Lehmann's bounds on two ¹Σg⁺ levels of C₂¹⁰⁺ at R = 0.2 bohr

Two electrons move in the continuum around fixed nuclei: C(1) and C(2) are a distance R apart, where R = 0.2. In atomic units Ĥ = h₁ + h₂ + 1/r₁₂, with h = −∇²/2 − 6/r_C(1) − 6/r_C(2). Energies omit the nuclear repulsion, 36/0.2 = 180. The point group is D∞h, of whose rotations about the z axis only multiples of 45° are used to sort the states. In the sector ¹Σg⁺ (totally symmetric), the levels are E₀ ≤ E₁ ≤ …, with each multiplet counted once. Enclose the lowest few together.

Energy bounds are rounded outwards (lower ones and ρ down, upper ones up), and certified gaps are rounded up. The height above E₀ and its percentage come from the printed bounds.

The states of h below −3.7 are counted by the eigenvalues above 1 of its Birman–Schwinger kernel. Expanding that in 1300 Sturmians, with a bound on the rest, shows that eigenvalue number 31 is at most 0.911, so there are only 30: 6×σg + 4×σu + 4×πu + 2×πg + 2×δg + δu + φu. Gaussian orbitals |i⟩ approximate those, and 2×σu + 2×πu + δg + πg + 2×σg more, marked °, allow for correlation. Bounds on their residuals prove h ≥ Σ eᵢ|i⟩⟨i| − 3.7(1 − P), where P projects on all 42. These are the main ones used below, with their radius about the centre of charge and their e:

orbital | √⟨r²⟩ | e
1σg | 0.207 | −49.044
2σg | 0.659 | −14.699
3σg | 0.91 | −8.157
4σg | 1.4 | −6.973
5σg | 1.8 | −4.567
6σg | 2.3 | −4.056
7σg° | 0.66 | 1.436

Without repulsion a configuration has its bare energy, the sum of its e. A state with an electron outside P is only known to lie above −49.044 − 3.7 = −52.744, a ceiling on every bound from these orbitals. Bazley's projection restores part of the repulsion: by Cauchy–Schwarz, 1/r₁₂ is at least the operator that is (Q r₁₂ Q)⁻¹ on a set Q of configurations and 0 elsewhere, so that replacement lowers every level.

Alone in Q, a configuration is lifted by 1/⟨r₁₂⟩, which is less than its true ⟨1/r₁₂⟩, while the others stay at their bare energies. The lowest few are:

sector | configuration | bare | ⟨r₁₂⟩ | bare + 1/⟨r₁₂⟩ | ⟨1/r₁₂⟩
¹Σg⁺ | (1σg)² | −49.044 − 49.044 = −98.088 | 0.2653 | −94.32 | 4.99
¹Σg⁺ | 1σg 2σg | −49.044 − 14.699 = −63.743 | 0.6367 | −62.17 | 2.18
¹Σg⁺ | 1σg 3σg | −49.044 − 8.157 = −57.201 | 0.8717 | −56.05 | 1.39
¹Σg⁺ | 1σg 4σg | −49.044 − 6.973 = −56.017 | 1.304 | −55.25 | 1.07
¹Σg⁺ | 1σg 5σg | −49.044 − 4.567 = −53.611 | 1.731 | −53.03 | 0.773
¹Σg⁺ | 1σg 6σg | −49.044 − 4.056 = −53.100 | 2.224 | −52.65 | 0.634
¹Σg⁺ | 1σg 7σg° | −49.044 + 1.436 = −47.608 | 0.4979 | −45.60 | 3.58

That projection supplies a ρ ≤ Eₙ. Take the lowest n Ritz functions ψ of K correlated Gaussians, with upper bounds λ and residuals r = (Ĥ − λ)ψ. If their matrix of (Ĥ − x)(Ĥ − ρ) has k negative eigenvalues, then at least k levels lie between x and ρ, so Eₙ₋ₖ > x. That is Lehmann's bound. Even with half its kinetic energy, h is certified to stay above −74. So with T the electrons' kinetic energy and any s > 0, Ĥ + c ≥ (T + s)/2 for c = 148 + s/2. Dividing the product by Ĥ + c gives a weighted bound, in which (ρ + c)μ takes the place of ‖r‖² when x is near λ, for a certified μ ≥ 2⟨r|(T + s)⁻¹|r⟩. For comparison, "one by one" estimates the gap from applying that to single functions from the top down, each taking as its ρ the better of the result for the level above and Bazley's bound on it.

¹Σg⁺ has 8·9/2 (σg⊗σg) + 6·7/2 (σu⊗σu) + 6·7/2 (πu⊗πu) + 3·4/2 (πg⊗πg) + 3·4/2 (δg⊗δg) + 1·2/2 (δu⊗δu) + 1·2/2 (φu⊗φu) = 92 configurations. With Q made from the lowest orbitals:

orbitals | size of Q | E₀ ≥ | E₁ ≥ | E₂ ≥
1 | 1 | −94.319 | −63.743 | −57.201
2 | 2 | −94.269 | −63.743 | −57.201
4 | 3 | −94.245 | −63.743 | −57.201
5 | 5 | −94.145 | −62.087 | −57.201
7 | 10 | −94.131 | −62.083 | −56.045
13 | 14 | −94.121 | −62.082 | −56.045
18 | 28 | −94.090 | −62.010 | −55.996
30 | 49 | −94.075 | −61.988 | −55.993
37 | 65 | −94.006 | −61.977 | −55.992
42 | 92 | −93.537 | −61.730 | −55.922

Take n = 2, ρ = −55.93, s = 50 and c = 173. In brackets is each Ritz value's gap to its weighted lower bound, with both rounded outwards:

K | λ₀ | λ₁ | seconds
8 | −93.099 (0.691) | −61.475 (6.804) | 0.5
16 | −93.186 (0.162) | −61.622 (0.811) | 1.1
32 | −93.205 (0.021) | −61.639 (0.133) | 2.7
64 | −93.2076 (0.0015) | −61.6418 (0.0080) | 6.9
128 | −93.207769 (0.000101) | −61.64202 (0.00069) | 20
256 | −93.2077794 (0.0000093) | −61.64203 (0.00013) | 72

At K = 256, the certified gaps compare with the estimates from the matrix's diagonal alone:

level | ‖r‖²/(ρ − λ) | unweighted gap | μ(ρ + c)/(ρ − λ) | weighted gap | one by one
E₀ | 10.7/37.2777794 ≈ 0.29 | 0.29 | 2.91×10⁻⁶·117.07/37.2777794 ≈ 9.1×10⁻⁶ | 0.0000093 | 1.0×10⁻⁵
E₁ | 10.7/5.71203 ≈ 1.9 | 1.9 | 5.97×10⁻⁶·117.07/5.71203 ≈ 0.00012 | 0.00013 | 0.00012

level | leading configurations (uncertified) | best enclosure | height above E₀
E₀ | (1σg)² over 99% | [−93.2077887, −93.2077794] | —
E₁ | 1σg 2σg 99% | [−61.64216, −61.64203] | [31.5656194, 31.5657587] (±0.00022%)